Random isotopes in a harmonic two-sublattice bcc lattice: the zero-point energy

Atoms of mass 1 (A) and 2 (B) on the infinite two-sublattice bcc lattice (A sites at the corners of cubes and B sites at their centres) have one displacement x each. An A site (1/2 of all) has 8 neighbours, and a B site has 8 neighbours. A bond costs ½K(x_i − x_j)², with K = 1. Independently, with probability 1/2, each atom has its mass multiplied by 1/4.
Bound the quantum ground-state energy per atom, e, with ħ = 1.

Bounds and ranges, including those in percent, are rounded outwards (lower ends down, upper ends up). Gaps and other percentages come from the printed bounds.

Let ξ = 1 or 4 be the factor on an atom's inverse mass, so that ξ_k = ⟨ξᵏ⟩ = 5/2, 17/2, 65/2, 257/2, 1025/2. With D the force-constant matrix in mass-weighted coordinates, e = ½ tr √D per atom. This is 1.184843 to 1.184877 if every ξ = 1, and 2.369687 to 2.369754 if every ξ = 4. It is jointly concave in the ξ's and, as a trace norm, jointly convex in their square roots. By Jensen's inequality, the uniform crystal with ξ = 5/2 gives e ≤ 1.87346, and that with ξ = 9/4 = ⟨√ξ⟩² gives e ≥ 1.77726. The latter is also the energy of two pure domains, up to rounding.

At most μ₀ = 1 mode per atom can have ω > 0. The moments μ_k = tr Dᵏ per atom are sums over closed walks on the atoms. Staying has the weight 8/m on A and 8/m on B, and stepping along a bond −K/m. Using one atom j times brings a factor ξ_j:
μ₁ = 6ξ₁ = 15
μ₂ = 40ξ₂ + 4ξ₁² = 365
μ₃ = 288ξ₃ + 72ξ₁ξ₂ = 10890
μ₄ = 2176ξ₄ + 640ξ₁ξ₃ + 258ξ₂² + 28ξ₁²ξ₂ + 24ξ₁⁴ = 705363/2
μ₅ = 16896ξ₅ + 5760ξ₁ξ₄ + 3900ξ₂ξ₃ + 420ξ₁²ξ₃ + 420ξ₁ξ₂² + 720ξ₁³ξ₂ = 11843775

Now 2e sums ω over the modes, and μ_k sums ω²ᵏ. By Hölder's inequality, e ≤ ½√(μ₀μ₁) ≤ 1.9365 and e ≥ ½√(μ₁³/μ₂) ≥ 1.5204. Polynomials that are nonnegative for ω ≥ 0 and have no odd power beyond ω, summed over the modes, do better:
(ω − 3)²(ω − 6)²(ω² + 18ω + 99) = ω⁶ − 108ω⁴ + 6075ω² − 26244ω + 32076 ≥ 0, so 52488e ≤ 32076μ₀ + 6075μ₁ − 108μ₂ + μ₃, or e ≤ 1.8037.
ω(ω − 3)²(ω − 6)²(11ω³ + 198ω² + 1251ω + 2916) = 11ω⁸ − 1026ω⁶ + 33291ω⁴ − 539460ω² + 944784ω ≥ 0, so 1889568e ≥ 539460μ₁ − 33291μ₂ + 1026μ₃ − 11μ₄, or e ≥ 1.7116.

Such polynomials with n double roots need the moments up to μ_2n, and the best roots are Gauss nodes. The moments are exact, from an expansion in the fluctuations of ξ with the listed number of terms.
n | μ_2n/μ_(2n−1) | terms | e ≥ | e ≤ | gap/upper bound | seconds from n − 1 to n
2 | 32.4 | 468 | 1.718 | 1.799 | 4.5% | 0.006
3 | 34.2 | 5020 | 1.7554 | 1.7839 | 1.6% | 0.01
4 | 34.9 | 50352 | 1.7705 | 1.7814 | 0.61% | 0.1
5 | 35.3 | 485240 | 1.77569 | 1.78008 | 0.25% | 1
The moments haven't caught up with the lower bound from uniform crystals, and 1.77726 ≤ e ≤ 1.78008.

The random mixture lies at most 0.16% above two pure domains. At other probabilities, with n = 4 or the domains for the lower bound:
probability | μ₁ | μ₂ | e ≥ | e ≤ | excess over domains
0.1 | 7.8 | 106.76 | 1.30332 (domains) | 1.30551 | at most 0.17%
0.25 | 10.5 | 202.25 | 1.4810 (domains) | 1.4845 | at most 0.24%
0.75 | 19.5 | 532.25 | 2.0734 (domains) | 2.0765 | at most 0.15%
0.9 | 22.2 | 634.76 | 2.25120 (domains) | 2.25298 | at most 0.079%